Two qubits with YY coupling, and one mode with transverse coupling

With Pauli matrices X, Y, Z and an untruncated oscillator a, in units of a's quantum,
H = 1.5(Z₁ + Z₂) + 0.25Y₁Y₂ + a†a + 0.5(X₁ + X₂)(a + a†).
Bound the ground energy E from below, by sums of squares and by constraints on the ground state's moments.

Bounds are rounded outwards (lower ones down, upper ones up). Gaps and percentages come from the printed numbers.

H is real and commutes with Z₁Z₂(−1)^(a†a) and the relabelling (2 → 1, 1 → 2). A Ritz state with up to 8 quanta gives E ≤ −3.16084388, which is S ≈ 0.150 below the uncoupled level at −3.0104. Dropping the square A†A with A = 0.5(X₁ + X₂) + a leaves −0.5 + 1.5(Z₁ + Z₂) − 0.5X₁X₂ + 0.25Y₁Y₂, so E ≥ −3.5924, a gap of 2.9 S.

Any other squares A†A may be dropped too, if what remains acts on the qubits alone. Letting A combine a, a† and qubit operators of the same symmetry gives −3.1665, closing 99% of that gap. Further terms in A, the best pair first, with the runners-up in brackets:
X₁X₂a and X₁X₂a†: −3.16103, 99.96% closed (in their place, the pair with Z₁Z₂a would reach about −3.16154 and that with Y₁Y₂a −3.16201).

Pruned and rounded, such a certificate is H = R + Σ Qᵢⱼvᵢ†vⱼ, with Q positive semidefinite and given by its lower triangle:
v = (X₁ + X₂, i(Y₁ + Y₂), a, a†),
Q = [0.405; −0.403, 0.422; 0.316, −0.208, 0.882; 0.184, −0.208, 0, 0.118].
Expanding reproduces H's terms with oscillators, here up to adjoints and relabelling:
X₁a: 0.316 + 0.184 = 0.5
a†a: 0.882 + 0.118 = 1
iY₁a: 0.208 − 0.208 = 0
What remains is R = −1.772 + 0.694(Z₁ + Z₂) − 0.81X₁X₂ − 0.594Y₁Y₂, whose lowest eigenvalue gives E ≥ −3.177. This short version closes 96% of the first gap.

Allowing every A that is linear in the oscillator is the same as minimizing ⟨H⟩ over moments of degree 2 with all ⟨A†A⟩ ≥ 0, and gives −3.160861. An eigenstate also has ⟨[H, O]⟩ = 0.
A ground state has ⟨O†[H, O]⟩ ≥ 0 as well, since O cannot lower its energy. One case limits the fourth moment:
O = a²: ⟨X₁a†²a + X₂a†²a + 2a†²a²⟩ ≤ 0.

In the table O runs over the products whose commutator fits the degree, and ⟨Oᵢ†[H, Oⱼ]⟩ is a positive matrix. A row keeps the bound from a subset of its constraints if that came out higher.
constraints | moments | lower bound | gap/S | time
degree 2: squares | 19 | −3.160861 | 1.1e-4 | 8 ms
and [H, O] | 19 | −3.1608508 | 4.6e-5 | 10 ms
and O†[H, O] | 19 | −3.1608508 | 4.6e-5 | 30 ms
degree 4: squares alone | 44 | −3.160861 | 1.1e-4 | 20 ms
and O†[H, O] for O = a² | 44 | −3.1608465 | 1.7e-5 | 20 ms
and [H, O] | 44 | −3.1608452 | 8.8e-6 | 20 ms
and O†[H, O] | 44 | −3.16084390 | 1.3e-7 | 40 ms
Squares of degree 4 alone gain nothing, as their quartic terms cannot cancel. The solver's residuals are bounded with the ground state's ‖aᵏψ‖ ≤ 1, which follows from taking those powers for O. Maximizing ⟨H⟩ under the last row's constraints gives E ≤ −3.1608438 with no trial state.

With ⟨H⟩ held below the Ritz bound, the sixth row encloses these moments of the equal mixture of ground states:
moment | first row's optimum (uncertified) | proved
⟨Z₁⟩ | −0.950 | [−0.9496, −0.9495]
⟨Y₁Y₂⟩ | −0.088 | [−0.0878, −0.0877]
⟨X₁a⟩ | −0.181 | [−0.1809, −0.1808]
⟨a²⟩ | 0.181 | [0.1808, 0.1809]
⟨a†a⟩ | 0.072 | [0.0714, 0.0715]